Supersymmetric fermions on a graph of seven sites and twelve bonds

Spinless fermions may not occupy both ends of a bond, and the bonds are 1–2, 1–3, 1–4, 2–4, 2–5, 3–4, 3–6, 3–7, 4–7, 5–6, 5–7, 6–7. Pᵢ projects on the states with all neighbours of i empty, and H = Σᵢ λᵢ²Pᵢ + Σ λᵢλⱼ(Pᵢc†ᵢcⱼPⱼ + h.c.), the second sum over bonds. Find the lowest eigenvalue E₀, and the particle numbers N at which it occurs, for
  (a) λ = (1, 1, 1, 1, 1, 1, 1)
  (b) λ = (1, 2, 1, 1, 2, 1, 1)
  (c) λ = (3, 3, 1, 1, 3, 3, 1)
  (d) λ = (3, 3, 1, 2, 1, 3, 3)

(a) Q = Σ λᵢcᵢPᵢ has Q² = 0 and QQ† + Q†Q = H. So H ≥ 0, and Q pairs every state of positive energy with one of the other parity. Counting configurations by N gives Witten's index 1 − 7 + 9 = 3, so E₀ = 0. With kets listing the occupied sites, created in ascending order, Q|i⟩ = λᵢ|∅⟩ and
  Q|15⟩ = −|1⟩ + |5⟩; Q|16⟩ = −|1⟩ + |6⟩; Q|17⟩ = −|1⟩ + |7⟩; Q|23⟩ = −|2⟩ + |3⟩; Q|26⟩ = −|2⟩ + |6⟩; Q|27⟩ = −|2⟩ + |7⟩; Q|35⟩ = −|3⟩ + |5⟩; Q|45⟩ = −|4⟩ + |5⟩; Q|46⟩ = −|4⟩ + |6⟩
On N = 1 to 2, Q has the ranks 1, 6, whatever the λ, as rescaling each ket by the product of its λᵢ shows. A sector has as many zero-energy states as configurations, minus the ranks of Q into it and out of it. At N = 2 the number of zero-energy states is 9 − 6 = 3, such as |16⟩ − |17⟩ − |26⟩ + |27⟩. On that state Q gives the coefficients −1 + 1 on |1⟩, 1 − 1 on |2⟩, 1 − 1 on |6⟩, −1 + 1 on |7⟩, and Q† finds no free site. All these sums vanish. So E₀ = 0, and it occurs only at N = 2.

(b) Now
  Q|15⟩ = −2|1⟩ + |5⟩; Q|16⟩ = −|1⟩ + |6⟩; Q|17⟩ = −|1⟩ + |7⟩; Q|23⟩ = −|2⟩ + 2|3⟩; Q|26⟩ = −|2⟩ + 2|6⟩; Q|27⟩ = −|2⟩ + 2|7⟩; Q|35⟩ = −2|3⟩ + |5⟩; Q|45⟩ = −2|4⟩ + |5⟩; Q|46⟩ = −|4⟩ + |6⟩
On N = 1 to 2, Q has the ranks 1, 6. At N = 2 the number of zero-energy states is 9 − 6 = 3, such as 2|16⟩ − 2|17⟩ − |26⟩ + |27⟩. On that state Q gives the coefficients −2 + 2 on |1⟩, 1 − 1 on |2⟩, 2 − 2 on |6⟩, −2 + 2 on |7⟩, and Q† finds no free site. All these sums vanish. So E₀ = 0, and it occurs only at N = 2.

(c) Now
  Q|15⟩ = −3|1⟩ + 3|5⟩; Q|16⟩ = −3|1⟩ + 3|6⟩; Q|17⟩ = −|1⟩ + 3|7⟩; Q|23⟩ = −|2⟩ + 3|3⟩; Q|26⟩ = −3|2⟩ + 3|6⟩; Q|27⟩ = −|2⟩ + 3|7⟩; Q|35⟩ = −3|3⟩ + |5⟩; Q|45⟩ = −3|4⟩ + |5⟩; Q|46⟩ = −3|4⟩ + |6⟩
On N = 1 to 2, Q has the ranks 1, 6. At N = 2 the number of zero-energy states is 9 − 6 = 3, such as |16⟩ − 3|17⟩ − |26⟩ + 3|27⟩. On that state Q gives the coefficients −3 + 3 on |1⟩, 3 − 3 on |2⟩, 3 − 3 on |6⟩, −9 + 9 on |7⟩, and Q† finds no free site. All these sums vanish. So E₀ = 0, and it occurs only at N = 2.

(d) Now
  Q|15⟩ = −|1⟩ + 3|5⟩; Q|16⟩ = −3|1⟩ + 3|6⟩; Q|17⟩ = −3|1⟩ + 3|7⟩; Q|23⟩ = −|2⟩ + 3|3⟩; Q|26⟩ = −3|2⟩ + 3|6⟩; Q|27⟩ = −3|2⟩ + 3|7⟩; Q|35⟩ = −|3⟩ + |5⟩; Q|45⟩ = −|4⟩ + 2|5⟩; Q|46⟩ = −3|4⟩ + 2|6⟩
On N = 1 to 2, Q has the ranks 1, 6. At N = 2 the number of zero-energy states is 9 − 6 = 3, such as |16⟩ − |17⟩ − |26⟩ + |27⟩. On that state Q gives the coefficients −3 + 3 on |1⟩, 3 − 3 on |2⟩, 3 − 3 on |6⟩, −3 + 3 on |7⟩, and Q† finds no free site. All these sums vanish. So E₀ = 0, and it occurs only at N = 2.